Classical Heisenberg spins on the fcc lattice, with J₁, J₄ and J₅

The infinite fcc lattice consists of the integer points (x, y, z) with x + y + z even, with metric R² = x² + y² + z². Each site has a classical unit vector S in three dimensions, and H = Σ J Sᵢ·Sⱼ, counting each pair once, with couplings labelled by symmetry class.

class | R² | example | pairs per site
1 | 2 | (0,0,0) to (1,1,0) | 6
4 | 8 | (0,0,0) to (2,2,0) | 6
5 | 10 | (0,0,0) to (3,1,0) | 12

Bound the ground-state energy per site, E₀, for (J₁, J₄, J₅) = (4, −1, −1), (4, 1, −2), (3, 2, −1) and (3, −1, 1).

Decimal bounds are rounded outwards (lower ones down, upper ones up). The field that saturates the spins is rounded up, and gaps come from the printed bounds.

The Luttinger–Tisza method relaxes |S| = 1 on every site to ⟨|S|²⟩ = 1 on average. The energy is then a quadratic form in Fourier modes, so E₀ ≥ min λ(k), where λ is Λ = ½ Σ J e^(ik·r), summed over the separations r. Here k·r = ux + vy + wz.
Λ = 2J₁(cos u cos v + cos u cos w + cos v cos w) + 2J₄(cos 2u cos 2v + cos 2u cos 2w + cos 2v cos 2w) + 2J₅(cos 3u cos v + cos 3u cos w + cos u cos 3v + cos u cos 3w + cos 3v cos w + cos v cos 3w)

Symmetric points of the zone give:
k₁ = (0°, 0°, 0°): 6J₁ + 6J₄ + 12J₅
k₂ = (180°, 0°, 0°): 6J₄ − 2J₁ − 4J₅
k₃ = (180°, 90°, 0°): −2J₁ − 2J₄ − 4J₅
k₄ = (90°, 90°, 90°): 6J₄

For (4, −1, −1), in terms of each class's mean C = ⟨Sᵢ·Sⱼ⟩, the energy per site is E = 24C₁ − 6C₄ − 12C₅ ≥ −42. A squared sum of the spins a, b, c, … of a cluster is never negative, and averaging it over the cluster's symmetry images constrains these means. Brackets give the classes of its pairs. Elaborate squares can do better than simple ones, but are listed only where they match the best bound from λ.
On the 5-site cluster a (1,−1,0), b (0,0,0), c (3,1,0), d (1,0,1), e (0,1,1) [ab, ad, bd, be, de in class 1; ae, cd in a further class 3, with R² = 6; ac in 4; bc, ce in 5], L₁ = ⟨|a + b − c + d + e|²⟩ = 5 + 10C₁ − 2C₄ − 4C₅ ≥ 0.
On the rectangle a (1,−1,0), b (2,0,0), c (−1,1,0), d (0,2,0) [ab, cd in 1; ac, bd in 4; ad, bc in 5], ⟨|a + b − c − d|²⟩ = 4 + 4C₁ − 4C₄ − 4C₅, so L₂ = 1 + C₁ − C₄ − C₅ ≥ 0.
On a (0,0,0), b (2,0,0), c (1,1,0), d (1,3,0), e (1,0,1) [ac, ae, bc, be, ce in 1; ab, cd in a further class 2, with R² = 4; ad, bd, de in 5], L₃ = ⟨|a + b + c − d + e|²⟩ = 5 + 10C₁ − 6C₅ ≥ 0. So E + 93/7 = (12/7)L₁ + (18/7)L₂ + (3/7)L₃ ≥ 0.
In floating point, λ = 6, −10, −2, −6 at the symmetric points. A numerical search suggests the line k = (q, 0, 0). Along it, with t = cos q, λ = −16t³ − 8t² + 24t + 6, which is least at t = −0.8931. The least found is −10.4176, at k = (153.3°, 0°, 0°). A grid of N steps along each reciprocal period misses at most B(2π/N)²/8, where B sums bounds on Λ's second derivatives in those phases. With B = 162, the grids N = 8, 64, 8192 (refined only where needed, in interval arithmetic) have the least λ = −10, −10.4133, −10.4176, and so prove E₀ ≥ −22.5, −10.61, −10.4177, in 0.4 s.
Coplanar spins at azimuth k·r on the site at r, with k = (153.3°, 0°, 0°), all at polar angle 90° (as whenever none is given), have C = (−0.26225, 0.73082, −0.02177) and E ≤ −10.4176. So −10.4177 ≤ E₀ ≤ −10.4176. Relative to the size of the upper bound, the gaps were 303% (bonds), 28% (squares) and 0.00096% (Luttinger–Tisza, all from the grid and rounding). The lower bound used only ⟨|S|²⟩ = 1, so it holds for every mode. The uniform mode has eigenvalue 6, so at magnetization M, E ≥ −10.4177 + 16.4177M², and a field h ≥ 32.84, which adds −hM, saturates the spins.

For (4, 1, −2), E = 24C₁ + 6C₄ − 24C₅ ≥ −54.
On the regular tetrahedron a (0,0,0), b (2,2,0), c (2,0,2), d (0,2,2) [all pairs in class 4], ⟨|a + b + c + d|²⟩ = 4 + 12C₄, so L₄ = 1 + 3C₄ ≥ 0.
On the tetrahedron a (0,0,0), b (3,1,0), c (3,0,1), d (0,1,1) [ad, bc in 1; ab, ac, bd, cd in 5], ⟨|a − b − c + d|²⟩ = 4 + 4C₁ − 8C₅, so L₅ = 1 + C₁ − 2C₅ ≥ 0. So E + 122/7 = (12/7)L₃ + 2L₄ + (48/7)L₅ ≥ 0.
Here λ = 6, 6, −2, 6 at the symmetric points. A numerical search suggests the line k = (q, 0, 0). Along it, with t = cos q, λ = −32t³ + 8t² + 32t − 2, which is least at t = −1/2. The least found is −12, at k = (120°, 0°, 0°). With B = 252, the grids N = 8, 64, 8192 have the least λ = −9.3137, −11.9549, −12.0000, and so prove E₀ ≥ −28.8, −12.26, −12.0001, in 0.4 s.
Coplanar spins with k = (120°, 0°, 0°) have C = (0, 0, 1/2) and E = −12. So −12.0001 ≤ E₀ ≤ −12. The gaps were 350% (bonds), 45% (squares) and 0.00083% (Luttinger–Tisza, all from the grid and rounding).

For (3, 2, −1), E = 18C₁ + 12C₄ − 12C₅ ≥ −42. Better, E + 94/7 = (12/7)L₃ + 4L₄ + (6/7)L₅ ≥ 0.
Here λ = 18, 10, −6, 12 at the symmetric points. The least found is −8.3164, at k = (129°, 92.9°, 0°). With B = 189, the grids N = 8, 64, 8192 have the least λ = −8.2426, −8.3014, −8.3164, and so prove E₀ ≥ −22.9, −8.53, −8.3165, in 1 s.
Coplanar spins with k = (87.1°, 180°, 51°) have C = (−0.2160247, −0.3319817, 0.0370140) and E ≤ −8.3163. So −8.3165 ≤ E₀ ≤ −8.3163. The gaps were 405% (bonds), 61% (squares) and 0.0024% (Luttinger–Tisza, all from the grid and rounding).

For (3, −1, 1), E = 18C₁ − 6C₄ + 12C₅ ≥ −36.
On the regular tetrahedron a (0,0,0), b (1,1,0), c (1,0,1), d (0,1,1) [all pairs in class 1], ⟨|a + b + c + d|²⟩ = 4 + 12C₁, so L₆ = 1 + 3C₁ ≥ 0.
On the sites of L₅, ⟨|a + b + c + d|²⟩ = 4 + 4C₁ + 8C₅, so L₇ = 1 + C₁ + 2C₅ ≥ 0. So E + 16 = 4L₆ + 6L₇ + 6(1 − C₄) ≥ 0.
Here λ = 24, −16, −8, −6 at the symmetric points. The least found is −16, at k₂.
Collinear spins with k = (180°, 0°, 0°) have C = (−1/3, 1, −1/3) and E = −16. So E₀ = −16. The gaps were 125% (bonds) and 0 (squares).